Testing a local energy checked on a grid for a three-term power-law potential in three dimensions

(a) A particle in three dimensions has H = −∇² + V with V = 9r⁴ + r + 4/r² (ħ²/2m = 1). E₀ is its lowest energy with angular momentum ℓ = 1. Writing ψ = rYf(r), with Y a spherical harmonic, makes f a radial function in 5 dimensions, with ∇²f = f″ + 4f′/r and weight r⁴. Let C be the least value of Hξ/ξ at r = 1/2, 1 and 2, where ξ > 0 stands for f and has −ξ′/ξ = 6r − 3. Prove or refute the claim E₀ ≥ C.
(b) As in (a), with V = 9r⁴ + 2r + 4/r².
(c) As in (a), with V = 9r⁴ + 9r + 4/r² and −ξ′/ξ = 5r − 2.

Bounds are rounded outwards (lower ones down, upper ones up), and in the proof C is rounded towards E₀. Gaps and percentages come from the rounded numbers as printed.

(a) The local energy is 9r⁴ + r + 4/r² + (30 − 12/r) − (36r² − 36r + 9) = 9r⁴ − 36r² + 37r + 21 − 12/r + 4/r², with the values
  r = 1/2: 9/16 − 9 + 37/2 + 21 − 24 + 16 = 369/16
  r = 1: 9 − 36 + 37 + 21 − 12 + 4 = 23
  r = 2: 144 − 144 + 74 + 21 − 6 + 1 = 90
so C = 23. But at r = 2/3 it is 16/9 − 16 + 74/3 + 21 − 18 + 9 = 202/9, which is lower, so Barta's inequality with ξ does not give C.

For real W(r), integrating ‖f′ + Wf‖² by parts gives H = A†A + U, with A = d/dr + W and U = V + div W − W², where div W = W′ + 4W/r (it is enough to treat f that vanish near r = 0). As A†A ≥ 0, E₀ ≥ inf U, and a number lies under U if the difference can be written with no negative term. With W = kr² + br + a/r, U = (9 − k²)r⁴ − 2bkr³ − b²r² + (−2ak + 6k + 1)r + 5b − 2ab + (−a² + 3a + 4)/r², and inf U is largest near a = −0.858, b = 2.12 and k = 2.04. For W = 31r²/15 + 31r/15 − 5/(6r),
  div W = 62r/5 + 31/3 − 5/(2r²) and W² = 961r⁴/225 + 1922r³/225 + 961r²/225 − 31r/9 − 31/9 + 25/(36r²)
  U = 1064r⁴/225 − 1922r³/225 − 961r²/225 + 758r/45 + 124/9 + 29/(36r²)
  r²(U − 233/10) = 1064r⁶/225 − 1922r⁵/225 − 961r⁴/225 + 758r³/45 − 857r²/90 + 29/36 = (r − 2/3)²[r(r − 13/12)²(1064r/225 + 1802/225) + (9911/4050)(r − 5/6)² + 79r/1800 + 289/3240] + 2r/3645 + 1393/131220 ≥ 0
so E₀ ≥ 233/10 = 23.3. That exceeds C, so the claim is true here.

Upper bound. The mean energy of any trial state is at least E₀. The state f = r e^(−a²r²/2) has ⟨rⁿ⁺²⟩/⟨rⁿ⟩ = (n + 7)/(2a²) and ⟨r⟩ = 16/(5√π·a), and kinetic energy 19a²/10. So ⟨H⟩ = 19a²/10 + 567/(4a⁴) + 16/(5√π·a) + 8a²/5, which has a minimum near a = 2.09, and a = 21/10 gives E₀ ≤ 8379/1000 + 2500/343 + 32/(21√π) + 882/125 < 23.584.

So 23.300 ≤ E₀ ≤ 23.584, a gap of 2.2% of the height above the bottom of the well (12.7). Numerically (uncertified) E₀ ≈ 23.4302. On the same scale the lower bound misses it by 1.0%, and the upper by 1.2%. C = 23 lies below the numerical E₀ by 3.4% of that scale.

(b) The local energy is 9r⁴ + 2r + 4/r² + (30 − 12/r) − (36r² − 36r + 9) = 9r⁴ − 36r² + 38r + 21 − 12/r + 4/r², with the values
  r = 1/2: 9/16 − 9 + 19 + 21 − 24 + 16 = 377/16
  r = 1: 9 − 36 + 38 + 21 − 12 + 4 = 24
  r = 2: 144 − 144 + 76 + 21 − 6 + 1 = 92
so C = 377/16 < 23.57. But at r = 2/3 it is 16/9 − 16 + 76/3 + 21 − 18 + 9 = 208/9, which is lower, so Barta's inequality with ξ does not give C.

With W = br + a, U = 9r⁴ − b²r² + (2 − 2ab)r + 5b − a² + 4a/r + 4/r², and inf U is largest near a = −3.35 and b = 6.65. For W = 20r/3 − 10/3,
  div W = 100/3 − 40/(3r) and W² = 400r²/9 − 400r/9 + 100/9
  U = 9r⁴ − 400r²/9 + 418r/9 + 200/9 − 40/(3r) + 4/r²
  r²(U − 95/4) = 9r⁶ − 400r⁴/9 + 418r³/9 − 55r²/36 − 40r/3 + 4 = (r − 1/2)²[r(r − 13/12)²(9r + 57/2) + (1943/144)(r − 1)² + 11r/288 + 803/3312] + (243/368)(r − 25/27)² ≥ 0
so E₀ ≥ 95/4 = 23.75. That exceeds C, so the claim is true here.

Upper bound. The state f = r e^(−a²r²/2) has ⟨rⁿ⁺²⟩/⟨rⁿ⟩ = (n + 7)/(2a²) and ⟨r⟩ = 16/(5√π·a), and kinetic energy 19a²/10. So ⟨H⟩ = 19a²/10 + 567/(4a⁴) + 32/(5√π·a) + 8a²/5, which has a minimum near a = 2.10, and a = 21/10 gives E₀ ≤ 8379/1000 + 2500/343 + 64/(21√π) + 882/125 < 24.45.

So 23.75 ≤ E₀ ≤ 24.45, a gap of 5.4% of the height above the bottom of the well (12.9). Numerically (uncertified) E₀ ≈ 24.303. On the same scale the lower bound misses it by 4.3%, and the upper by 1.1%. C ≈ 23.563 lies below the numerical E₀ by 5.7% of that scale.

(c) The local energy is 9r⁴ + 9r + 4/r² + (25 − 8/r) − (25r² − 20r + 4) = 9r⁴ − 25r² + 29r + 21 − 8/r + 4/r², with the values
  r = 1/2: 9/16 − 25/4 + 29/2 + 21 − 16 + 16 = 477/16
  r = 1: 9 − 25 + 29 + 21 − 8 + 4 = 30
  r = 2: 144 − 100 + 58 + 21 − 4 + 1 = 120
so C = 477/16 < 29.813. But at r = 2/3 it is 16/9 − 100/9 + 58/3 + 21 − 12 + 9 = 28, which is lower, so Barta's inequality with ξ does not give C.

With W = br + a, U = 9r⁴ − b²r² + (9 − 2ab)r + 5b − a² + 4a/r + 4/r², and inf U is largest near a = −3.09 and b = 6.76. For W = 67r/10 − 61/20,
  div W = 67/2 − 61/(5r) and W² = 4489r²/100 − 4087r/100 + 3721/400
  U = 9r⁴ − 4489r²/100 + 4987r/100 + 9679/400 − 61/(5r) + 4/r²
  r²(U − 179/6) = 9r⁶ − 4489r⁴/100 + 4987r³/100 − 6763r²/1200 − 61r/5 + 4 = (r − 1)²[(r − 7/12)²(9r² + 17099r/600 + 40139/3600) + (r − 9/20)² + 307r/28800 + 1813/518400] + r⁵/600 + 57r⁴/400 ≥ 0
so E₀ ≥ 179/6 > 29.833. That exceeds C, so the claim is true here.

Upper bound. The state f = r e^(−a²r²/2) has ⟨rⁿ⁺²⟩/⟨rⁿ⟩ = (n + 7)/(2a²) and ⟨r⟩ = 16/(5√π·a), and kinetic energy 19a²/10. So ⟨H⟩ = 19a²/10 + 567/(4a⁴) + 144/(5√π·a) + 8a²/5, which has a minimum near a = 2.17, and a = 11/5 gives E₀ ≤ 2299/250 + 354375/58564 + 144/(11√π) + 968/125 < 30.377.

So 29.833 ≤ E₀ ≤ 30.377, a gap of 4.0% of the height above the bottom of the well (13.7). Numerically (uncertified) E₀ ≈ 30.2805. On the same scale the lower bound misses it by 3.3%, and the upper by 0.70%. C = 29.8125 lies below the numerical E₀ by 3.4% of that scale.